Six particles with a power-law potential: the lowest level of each permutation symmetry

Six particles of equal mass move in the three-dimensional continuum at zero total momentum, with H = Σpᵢ²/2m + Σv(rᵢⱼ) over 15 pairs and v(r) = r^(3/2). Units are ħ = m = 1. Functions of their positions are sorted by Young diagrams, from the symmetric [6] to the antisymmetric [1,1,1,1,1,1]. Bound the bottom E of the spectrum for each diagram. Which orderings follow?

Bounds and ranges are rounded outwards (lower ends down, upper ends up); error margins can move even an exact value by one in its last digit. Gaps come from the printed numbers.

Pairs. At zero total momentum H is the sum over pairs of ap² + v with a = 2/6 (Hall–Post), so an even pair is above that operator's lowest even level, and an odd pair above its lowest odd one. These are at least 1.691 and 2.654. On average, even pairs outnumber odd ones by the diagram's content, Σ(column − row).
Stars. H is also half the sum, over each choice of a central particle, of the others moving independently around it in ap² + v with a = 1/5 (Lévy-Leblond). They must fill its levels as if each column of the diagram were one kind of fermion. Let Fₙ be the sum of the lowest n states; labels such as 1p count the levels within a partial wave. A column of length n then contributes [(6 − n)Fₙ + nFₙ₋₁]/2. The lowest states are at or above 1.358 (1s), 2.132 (1p ×3) and 2.802 (2s).
diagram | content | even, odd pairs | pairs: E ≥
[6] | 15 | 15, 0 | 25.36
[5,1] | 9 | 12, 3 | 28.25
[4,2] | 5 | 10, 5 | 30.18
[4,1,1] | 3 | 9, 6 | 31.14
[3,3] | 3 | 9, 6 | 31.14
[3,2,1] | 0 | 7.5, 7.5 | 32.58
[3,1,1,1] | −3 | 6, 9 | 34.03
[2,2,2] | −3 | 6, 9 | 34.03
[2,2,1,1] | −5 | 5, 10 | 34.99
[2,1,1,1,1] | −9 | 3, 12 | 36.92
[1,1,1,1,1,1] | −15 | 0, 15 | 39.81
Stars beat pairs for none of these; for [1,1,1,1,1,1] they give 3 F₅ ≥ 31.66.

Upper bounds come from one determinant for each column, a product that has exactly that symmetry because the columns fill nested sets of oscillator orbitals, the lowest being exp(−r²/2s), filled in the order x, y, z, xx, xy, xz, yy, …. With Q quanta, their internal kinetic energy is (Q + 7.5)/2s, and their potential energy is a sum of Talmi integrals Iₖ, the means of v in the densities r²ᵏ exp(−r²/2s). As v is concave in r², any tangent α + λr² lies above it, and that solvable problem bounds E from the same side (envelope theory). The gap to the best lower bound is relative to the trial state's kinetic energy.
diagram | Q | ⟨V⟩ | s | E ≤ | envelope: E ≤ | gap
[6] | 0 | 15I₀ | 0.345 | 25.39 | 26.26 | 0.28%
[5,1] | 1 | 12I₀ + 3I₁ | 0.351 | 28.29 | 29.23 | 0.33%
[4,2] | 2 | (39/4)I₀ + (9/2)I₁ + (3/4)I₂ | 0.356 | 31.15 | 32.15 | 7.3%
[4,1,1] | 2 | 9I₀ + 6I₁ | 0.355 | 31.18 | 32.15 | 0.30%
[3,3] | 3 | (33/4)I₀ + (9/2)I₁ + (9/4)I₂ | 0.361 | 33.96 | 35.03 | 19%
[3,2,1] | 3 | 7I₀ + 7I₁ + I₂ | 0.36 | 34.02 | 35.03 | 9.9%
[3,1,1,1] | 3 | 6I₀ + 9I₁ | 0.36 | 34.07 | 35.03 | 0.27%
[2,2,2] | 4 | 5I₀ + 8I₁ + 2I₂ | 0.364 | 36.86 | 37.87 | 18%
[2,2,1,1] | 4 | (17/4)I₀ + (19/2)I₁ + (5/4)I₂ | 0.364 | 36.90 | 37.87 | 12%
[2,1,1,1,1] | 5 | (23/8)I₀ + (95/8)I₁ − (19/8)I₂ + (21/8)I₃ | 0.368 | 39.61 | 40.68 | 16%
[1,1,1,1,1,1] | 7 | (29/2)I₁ − 5I₂ + (11/2)I₃ | 0.375 | 45.12 | 46.19 | 27%

What follows. The bounds order 49 of the 55 pairs of diagrams, through chains of these steps: [6] is below [5,1]; [5,1] is below [4,2], [4,1,1] and [3,3]; [4,2] and [4,1,1] are below [3,2,1]; [3,3] and [3,2,1] are below [3,1,1,1] and [2,2,2]; [3,1,1,1] is below [2,2,1,1]; [2,2,2] and [2,2,1,1] are below [2,1,1,1,1]; and more. The step from [6] to [5,1] costs between 2.860 and 2.930.